Certified correlations of the spin-½ Heisenberg chain with four-spin exchange

Each site n ∈ ℤ has a spin Sₙ of length ½ (ħ = 1), and

H = Σₙ [Sₙ·Sₙ₊₁ + (Sₙ·Sₙ₊₁)(Sₙ₊₂·Sₙ₊₃)].

Bound the mean of O = Sₙ·Sₙ₊₂, averaged over n, in every ground state, and then other correlations.

Bounds are rounded outwards (lower ones down, upper ones up). Widths come from the printed bounds.

The spectrum of O runs from −0.75 to 0.25. A matrix-product state of bond dimension χ = 48 has energy at most U = −0.3219 per site. A ground state of H is a trial state for H + tΣₙO, so if that operator's energy is at least L(t), then t⟨O⟩ ≥ L(t) − U.

For t = 0.5, that operator is the sum of the translates of

K = 0.326 S₁·S₂ + 0.348 S₂·S₃ + 0.326 S₃·S₄ + (S₁·S₂)(S₃·S₄) + 0.25 S₁·S₃ + 0.25 S₂·S₄.

The sectors of K begin at −0.214 for total spin 0, −0.3885 for 1 and 0.4375 for 2. So ⟨O⟩ ≥ (−0.3885 + 0.3219)/0.5 ≥ −0.134.

For t = −1, take

K = 0.12 S₁·S₂ + 0.24 S₂·S₃ + 0.28 S₃·S₄ + 0.24 S₄·S₅ + 0.12 S₅·S₆ + 0.3 (S₁·S₂)(S₃·S₄) + 0.4 (S₂·S₃)(S₄·S₅) + 0.3 (S₃·S₄)(S₅·S₆) − 0.36 S₁·S₃ − 0.14 S₂·S₄ − 0.14 S₃·S₅ − 0.36 S₄·S₆.

The sectors of K begin at −0.441 for total spin 0, −0.529 for 1, −0.525 for 2 and 0.0625 for 3. So ⟨O⟩ ≤ (−0.529 + 0.3219)/(−1) ≤ 0.208.

Averaged over translations, any state's density matrix on S₁…S₉ has equal marginals on its first and last eight spins. Minimizing the energy over all such matrices, at round values of t picked with hindsight from the optimization below, gives:

t | L(t) | ⟨O⟩
−1 | −0.503 | ≤ 0.182
−0.5 | −0.404 | ≤ 0.165
−0.2 | −0.3563 | ≤ 0.172
0.1 | −0.3256 | ≥ −0.037
0.2 | −0.3203 | ≥ 0.008
0.5 | −0.320 | ≥ 0.003

With t optimized for each side, and shown rounded, the interval closes as follows. Each row rests on separate certificates, which are not printed. At infinite t, H drops out, which leaves a bound on O alone, such as an end of its spectrum. Widths are fractions of the operator's spectral range.

cluster | L(0) | best t (lower, upper) | ⟨O⟩ | width | time
S₁…S₄ | −0.438 | 0.724, −∞ | −0.112 to 0.25 | 36% | 0.06 s
S₁…S₅ | −0.367 | 0.475, −0.96 | −0.099 to 0.242 | 34% | 0.07 s
S₁…S₆ | −0.356 | 0.488, −0.69 | −0.062 to 0.201 | 26% | 0.08 s
S₁…S₇ | −0.350 | 0.396, −0.65 | −0.047 to 0.199 | 25% | 0.1 s
S₁…S₈ | −0.338 | 0.337, −0.45 | 0.010 to 0.179 | 17% | 0.2 s
S₁…S₉ | −0.334 | 0.284, −0.36 | 0.013 to 0.162 | 15% | 0.5 s

Without any U, S₁…S₉ allows −0.468 to 0.25; with U = −0.187 (χ = 1), −0.226 to 0.25; with U = −0.294 (χ = 2), −0.050 to 0.209; with U = −0.3195 (χ = 4), 0.005 to 0.168.

The same method bounds other means. The last two columns, from the density matrix that gives L(0) and from the trial state, are uncertified.

operator | spectral range | proved on S₁…S₉ | width | at L(0) | trial state
Sₙ·Sₙ₊₁ | 1 | −0.302 to −0.199 | 10% | −0.250 | −0.246
(Sₙ·Sₙ₊₁)(Sₙ₊₂·Sₙ₊₃) | 0.75 | −0.123 to −0.019 | 14% | −0.084 | −0.076
Sₙ·Sₙ₊₂ | 1 | 0.013 to 0.162 | 15% | 0.091 | 0.088
Sₙ·Sₙ₊₃ | 1 | −0.033 to 0.120 | 15% | 0.050 | 0.051
Sₙ·Sₙ₊₄ | 1 | 0.005 to 0.164 | 16% | 0.103 | 0.093
Sₙ·Sₙ₊₅ | 1 | −0.119 to 0.057 | 18% | −0.026 | −0.004
Sₙ·Sₙ₊₆ | 1 | −0.048 to 0.137 | 19% | 0.052 | 0.047
Sₙ·Sₙ₊₇ | 1 | −0.123 to 0.174 | 30% | 0.082 | 0.073

The signs of ⟨Sₙ·Sₙ₊₃⟩, ⟨Sₙ·Sₙ₊₅⟩, ⟨Sₙ·Sₙ₊₆⟩ and ⟨Sₙ·Sₙ₊₇⟩ stay open.